Moment hierarchy for a compass–Γ-type model on the octahedral lattice, K = (−1, −1), Γ = 0.5

Spins 1/2 with Pauli matrices σ = (X, Y, Z) sit on the infinite octahedral lattice (corner-sharing octahedra, as the anions of a cubic perovskite). Its 3D cell has three sites (A1 to A3), and A3(−1,0,0) is A3 shifted by (−1,0,0) cells. Each cell's twelve bonds form two symmetry classes:
class 1, K₁ = −1: x-bonds A1–A2, A1–A3(−1,0,0), A2–A3(0,1,−1); y-bonds A1–A2(−1,0,1), A1–A3(0,1,0), A2–A3 (making a connected net)
class 2, K₂ = −1: x-bonds A1–A2(0,0,1), A1–A3, A2–A3(0,0,−1); y-bonds A1–A2(−1,0,0), A1–A3(−1,1,0), A2–A3(0,1,0) (making sheets)
H = Σ K σᵞᵢσᵞⱼ + Γ Σ (σᵅᵢσᵝⱼ + σᵝᵢσᵅⱼ) counts each bond once, with Γ = 0.5. Here γ is the bond's own axis, and α and β are the other two. Bound the ground-state energy per site, e.

Bounds and proved ranges are rounded outwards (lower ends down, upper ends up). Gaps and percentages come from the printed numbers.

Let k₁, k₂ be the means of ⟨σᵞσᵞ⟩ over each class and g₁, g₂ those of ⟨σᵅσᵝ + σᵝσᵅ⟩ over each class. Then e = −2k₁ − 2k₂ + g₁ + g₂. A symmetry that permutes the bonds' axes permutes X, Y and Z with them, by a rotation that includes time reversal if the permutation is odd. One bond is diagonal in Bell states, with levels 1, 1, −2, 0. Term by term, e ≥ −4 × 2 = −8.0000.

Any state bounds e from above. These repeat a unit along the given cell vectors, perhaps with commuting or disjoint gates on top, so that interval arithmetic can evaluate them on the infinite lattice.
optimized unit | repeated by | e ≤
three unentangled spins | (1,0,0) (0,1,0) (0,0,1) | −2.7320
three spins with 12 commuting gates exp(−iθSᶻSᶻ), one a bond, in local axes | (1,0,0) (0,1,0) (0,0,1) | −2.9734
one 12-site cluster | (1,1,−2) (1,0,1) (0,1,1) | −2.9218
one 12-site cluster joined by three 4-site gates | (1,1,0) (1,0,−2) (1,−1,0) | −3.0139

The matrix ⟨P†Q⟩ over any list of operators is positive semidefinite in every state. A ground state averaged over symmetries keeps its energy, so entries can be equated under translations and 6 point operations, and many vanish or coincide by spin symmetries and time reversal. Optimizing over the remaining entries, or moments, is a semidefinite program, whose dual certificate is verified in interval arithmetic. The list is centred on A1, with 1 included, and reach is the sum of an operator's sites' distances from the centre, in bonds. For example, with A1, A2, A3(0,1,0), A3 as sites 0 to 3, the matrix's real part includes
P \ Q | X₀ | X₁ | X₃ | iZ₀Z₁ | iZ₀Z₃
X₀ | 1 | k₁ | k₂ | ⟨Y₀Z₁⟩ | ⟨Y₀Z₃⟩
X₁ | k₁ | 1 | ⟨X₁X₃⟩ | ⟨Z₀Y₁⟩ | 0
X₃ | k₂ | ⟨X₁X₃⟩ | 1 | 0 | ⟨Z₀Y₃⟩
iZ₀Z₁ | ⟨Y₀Z₁⟩ | ⟨Z₀Y₁⟩ | 0 | 1 | ⟨Z₁Z₃⟩
iZ₀Z₃ | ⟨Y₀Z₃⟩ | 0 | ⟨Z₀Y₃⟩ | ⟨Z₁Z₃⟩ | 1

rung | operators added (how many) | moments | e ≥ | relative gap to −3.0139 | uncertified k₁, k₂, g₁, g₂ | seconds
1 | X, Y, Z to reach 1 (27); H's own bond strings to reach 1 (24) | 96 | −3.3672 | 12% | 0.47, 0.46, −0.72, −0.78 | <0.1
2 | X, Y, Z to reach 2 (117); H's own bond strings to reach 2 (48) | 856 | −3.3442 | 11% | 0.46, 0.46, −0.74, −0.78 | 0.7
3 | other Pauli strings on bonds to reach 1 (48) | 1240 | −3.1648 | 5.0% | 0.43, 0.43, −0.71, −0.72 | 2
4 | X, Y, Z to reach 3 (321); other Pauli strings on bonds to reach 2 (96) | 3933 | −3.1325 | 3.9% | 0.43, 0.43, −0.70, −0.72 | 32

Starting from rung 3's −3.1648, each group of operators is either dropped or extended by one shell, and the extensions' gains were used to choose rung 4:
operators | e ≥ if dropped | next reach (how many) | moments | e ≥ if extended
X, Y, Z | −3.3101 | 3 (321) | 2416 | −3.1337
H's own bond strings | −3.1688 | not run | – | –
other Pauli strings on bonds | −3.3442 | 2 (96) | 2757 | −3.1615
Dropping other Pauli strings on bonds costs most, 0.1794 or 119% of that rung's gap. Of the extensions that were run, that of X, Y, Z gains most, 0.0311 or 21% of that rung's gap.

Rung 4 raises the −8.0000 found by hand to −3.1325, with a separate certificate that isn't printed. So −3.1325 ≤ e ≤ −3.0139, which is 0.2819 to 0.4005 below the unentangled state's −2.7320. Diagonalizing 12 sites with periods (1,1,1) (1,1,−1) (1,−1,1) gives an uncertified −3.0869. Minimizing and maximizing a mean under rung 3 and e ≤ −3.0139 bounds it too.
symmetry-averaged mean | rung 4, uncertified | best trial state | proved range
k₁ | 0.425 | 0.413 | 0.304 to 0.520
k₂ | 0.431 | 0.416 | 0.302 to 0.530
g₁ | −0.705 | −0.676 | not run
g₂ | −0.716 | −0.679 | −0.869 to −0.469

At other values of Γ, rung 3 and a state with commuting gates, its repeating unit and angles chosen afresh for each row, give these bounds, beside the rung's uncertified means:
Γ | e ≥ | e ≤ | relative gap | k₁ | k₂ | g₁ | g₂
−0.1 | −2.2698 | −2.1600 | 5.1% | 0.54 | 0.55 | 0.20 | 0.20
0.1 | −2.2698 | −2.1600 | 5.1% | 0.54 | 0.55 | −0.20 | −0.20
0.3 | −2.6222 | −2.4528 | 6.9% | 0.47 | 0.47 | −0.61 | −0.63
0.7 | −3.7555 | −3.5347 | 6.2% | 0.41 | 0.41 | −0.75 | −0.76
0.9 | −4.3653 | −4.1129 | 6.1% | 0.40 | 0.40 | −0.77 | −0.77
1.3 | −5.6098 | −5.2929 | 6.0% | 0.39 | 0.38 | −0.79 | −0.78